Handy–Bessis bounds for the potential −2/r + 5r² + r⁴ (four dimensions, ℓ = 0)

A particle in four dimensions has H = ½p² + V(r), with V = −2/r + 5r² + r⁴ and ħ = m = 1. Its angular momentum is ℓ = 0. Bound the lowest level of this sector, E₀.

Bounds, including derived ones, are rounded outwards (lower ones down, upper ones up). Widths come from the printed numbers.

The reduced radial function u obeys −0.5u″ + Uu = Eu, with U = 0.375r⁻² − 2r⁻¹ + 5r² + r⁴, and vanishes at the origin like r^(3/2). The lowest state has no node, so μₜ = ∫rᵗ Gu dr, with G = r^(3/2), are the moments of a positive measure. For a test function Gh, (H − E)Gh = GR with
  R = −0.5h″ − 1.5r⁻¹h′ + (r⁴ + 5r² − 2r⁻¹ − E)h.
At E = E₀, ∫GRu dr = 0. Taking h = rᵗ gives
  μₜ₊₄ + 5μₜ₊₂ − Eμₜ − 2μₜ₋₁ − 0.5t(t + 2)μₜ₋₂ = 0
With μ₀ = 1, in terms of E, μ₁, μ₋₁, μ₂ and μ₃,
  μ₄ = E + 2μ₋₁ − 5μ₂
  μ₅ = 2 + Eμ₁ + 1.5μ₋₁ − 5μ₃
  μ₆ = 4 − 5E + 2μ₁ − 10μ₋₁ + 25μ₂ + Eμ₂
  μ₇ = −10 + 7.5μ₁ − 5Eμ₁ − 7.5μ₋₁ + 2μ₂ + 25μ₃ + Eμ₃

Their Hankel matrix must be positive, also when weighted by r⁻¹. For instance,
  μ₂μ₄ − μ₃² = Eμ₂ − 5μ₂² + 2μ₂μ₋₁ − μ₃² ≥ 0
  μ₃μ₅ − μ₄² = −E² + 10Eμ₂ + 2μ₃ − 4Eμ₋₁ + Eμ₁μ₃ − 25μ₂² + 20μ₂μ₋₁ − 5μ₃² + 1.5μ₃μ₋₁ − 4μ₋₁² ≥ 0
Where that fails, some h has R > 0, which the integral above forbids at E₀. At E = 1,
  h = r² − 2.5r + 1.8
  h′ = 2r − 2.5
  h″ = 2
  R = r⁶ − 2.5r⁵ + 6.8r⁴ − 12.5r³ + 8r² + 0.5r − 0.8 + 0.15r⁻¹
R is positive for r > 0, with minimum 0.25 at r ≈ 0.244. As h > 0 too, the local energy E + R/h exceeds E, and E₀ > 1 (Barta).
At E = 4.7,
  h = r⁴ − 3r³ + 7r − 5.3
  h′ = 4r³ − 9r² + 7
  h″ = 12r² − 18r
  R = r⁸ − 3r⁷ + 5r⁶ − 8r⁵ − 10r⁴ + 47.1r³ − 32.5r² − 10.4r + 10.91 + 0.1r⁻¹
R is positive for r > 0, with minimum 0.037 at r ≈ 0.887. Here h changes sign at r ≈ 1.21. Kept only where h < 0, so that hR < 0, the test function is a trial state of energy below E, so E₀ < 4.7.
The table has the best bounds found as more moments are used, each with an exactly checked h. Diagonalization guides the search for E. The interval's width is relative to the first excitation energy in this sector, E₁ − E₀ ≈ 8.08.

moments up to | matrix size | E₀ | width | seconds
r⁴ | 3 | none | — | 0.02
r⁶ | 4 | ≥ 1.8 | — | 0.03
r⁸ | 5 | [2.70, 4.3] | 0.20 | 0.02
r¹⁰ | 6 | [3.09, 3.26] | 0.021 | 0.03
r¹² | 7 | [3.1919, 3.225] | 0.0041 | 0.05
r¹⁴ | 8 | [3.1919, 3.1964] | 5.6×10⁻⁴ | 0.05
r¹⁶ | 9 | [3.19549, 3.19603] | 6.7×10⁻⁵ | 0.08
r²⁰ | 11 | [3.1956520, 3.1956583] | 7.8×10⁻⁷ | 0.1
r²⁴ | 13 | [3.19565489, 3.19565499] | 1.2×10⁻⁸ | 0.2

With moments up to r¹⁰: without the matrix weighted by r⁻¹, only E₀ ≥ 2.99 is found. Any positive factor may multiply both the measure and the test function, which changes the recursion. With moments up to r¹⁰, and factors scaled to the diagonalized state's size:

factor | E₀ | width
exp(−1.3r) | [3.179, 3.31] | 0.016
exp(−3r) | [3.12, 3.207] | 0.011
exp(−10r) | [3.05, 4.2] | 0.14
exp(−r²) | [3.1937, 3.203] | 0.0012
exp(−2r²) | [3.1917, 3.204] | 0.0015
exp(−6r²) | ≤ 4.1 | —

With the factor exp(−r²),
  R = −0.5h″ + (2r − 1.5r⁻¹)h′ + (r⁴ + 3r² + 4 − 2r⁻¹ − E)h
  μₜ₊₄ + 3μₜ₊₂ + [2(t + 2) − E]μₜ − 2μₜ₋₁ − 0.5t(t + 2)μₜ₋₂ = 0
At E = 3.1,
  h = r⁴ − 4r³ + 11r² − 20.2r + 15.1
  h′ = 4r³ − 12r² + 22r − 20.2
  h″ = 12r² − 24r + 22
  R = r⁸ − 4r⁷ + 14r⁶ − 32.2r⁵ + 57r⁴ − 90.2r³ + 95.2r² − 50.58r + 9.99 + 0.1r⁻¹
R is positive for r > 0, with minimum 0.038 at r ≈ 0.612. Also h > 0, so E₀ > 3.1.
At E = 3.25,
  h = r⁴ + 10r³ − 110r² + 296r − 243.6
  h′ = 4r³ + 30r² − 220r + 296
  h″ = 12r² + 60r − 220
  R = r⁸ + 10r⁷ − 107r⁶ + 326r⁵ − 564.85r⁴ + 953.5r³ − 1285.3r² + 959r − 334.7 + 43.2r⁻¹
R is positive for r > 0, with minimum 0.51 at r ≈ 0.942. Here h changes sign at r ≈ 1.73, so E₀ < 3.25.

moments up to | E₀ with this factor | width | seconds
r⁴ | none | — | 0.01
r⁶ | [2.3, 4.6] | 0.28 | 0.03
r⁸ | [3.12, 3.237] | 0.014 | 0.03
r¹⁰ | [3.1937, 3.203] | 0.0012 | 0.04
r¹² | [3.19527, 3.1962] | 1.2×10⁻⁴ | 0.05
r¹⁴ | [3.195646, 3.195687] | 5.1×10⁻⁶ | 0.07
r¹⁶ | [3.1956530, 3.1956594] | 7.9×10⁻⁷ | 0.07
r²⁰ | [3.19565495, 3.19565500] | 6.2×10⁻⁹ | 0.1

Together, these bounds put E₀ in [3.19565495, 3.19565499].

Perturbation theory about the Coulomb potential −4.5/r, whose lowest state is r^(3/2) exp(−3r), multiplies that state by 1 + h₁ + h₂ + …, with
  h₁ = (1800r − 925r² − 740r³ − 105r⁴ − 72r⁵)/1080
  h₂ = (303916375r² − 74008900r³ + 11898075r⁴ + 124586280r⁵ + 55638450r⁶ + 26206200r⁷ + 8825355r⁸ + 1254960r⁹ + 326592r¹⁰)/146966400
Its partial sums, of the terms as rounded, compare with the best bounds on E₀ as follows.

order | energy term | sum | (sum − nearer bound)/(E₁ − E₀)
0 and 1 | 106/27 ≈ 3.926 | 3.926 | 0.090
2 | ≈ −4.105 | −0.179 | −0.42
3 | ≈ 51.403 | 51.224 | 5.9
4 | ≈ −1440.569 | −1389.345 | −170

Let E* be the lowest level for ℓ = 1. With test functions r^(5/2) exp(−r²) h,
  R = −0.5h″ + (2r − 2.5r⁻¹)h′ + (r⁴ + 3r² + 6 − 2r⁻¹ − E)h
  μₜ₊₄ + 3μₜ₊₂ + [2(t + 3) − E]μₜ − 2μₜ₋₁ − 0.5t(t + 4)μₜ₋₂ = 0
  μ₄ = −6 + E + 2μ₋₁ − 3μ₂
  μ₅ = 2 − 8μ₁ + Eμ₁ + 2.5μ₋₁ − 3μ₃
  μ₆ = 24 − 3E + 2μ₁ − 6μ₋₁ − μ₂ + Eμ₂
At E = 7.6,
  h = r² − 3.6r + 3.37
  h′ = 2r − 3.6
  h″ = 2
  R = r⁶ − 3.6r⁵ + 6.37r⁴ − 10.8r³ + 12.51r² − 3.44r − 4.192 + 2.26r⁻¹
R is positive for r > 0, with minimum 0.049 at r ≈ 0.809. Also h > 0, so E* > 7.6.
At E = 7.84,
  h = r⁴ − 4.74r³ + 4.8r² + 6.54r − 10.385
  h′ = 4r³ − 14.22r² + 9.6r + 6.54
  h″ = 12r² − 28.44r + 9.6
  R = r⁸ − 4.74r⁷ + 7.8r⁶ − 7.68r⁵ + 10.175r⁴ − 2.0984r³ − 27.307r² + 41.2164r − 22.7716 + 4.42r⁻¹
R is positive for r > 0, with minimum 0.0035 at r ≈ 1.10. Here h changes sign at r ≈ 2.03, so E* < 7.84.
Moments up to r²⁰ put E* in [7.82059089, 7.82059098], and E* − E₀ in [4.62493590, 4.62493603].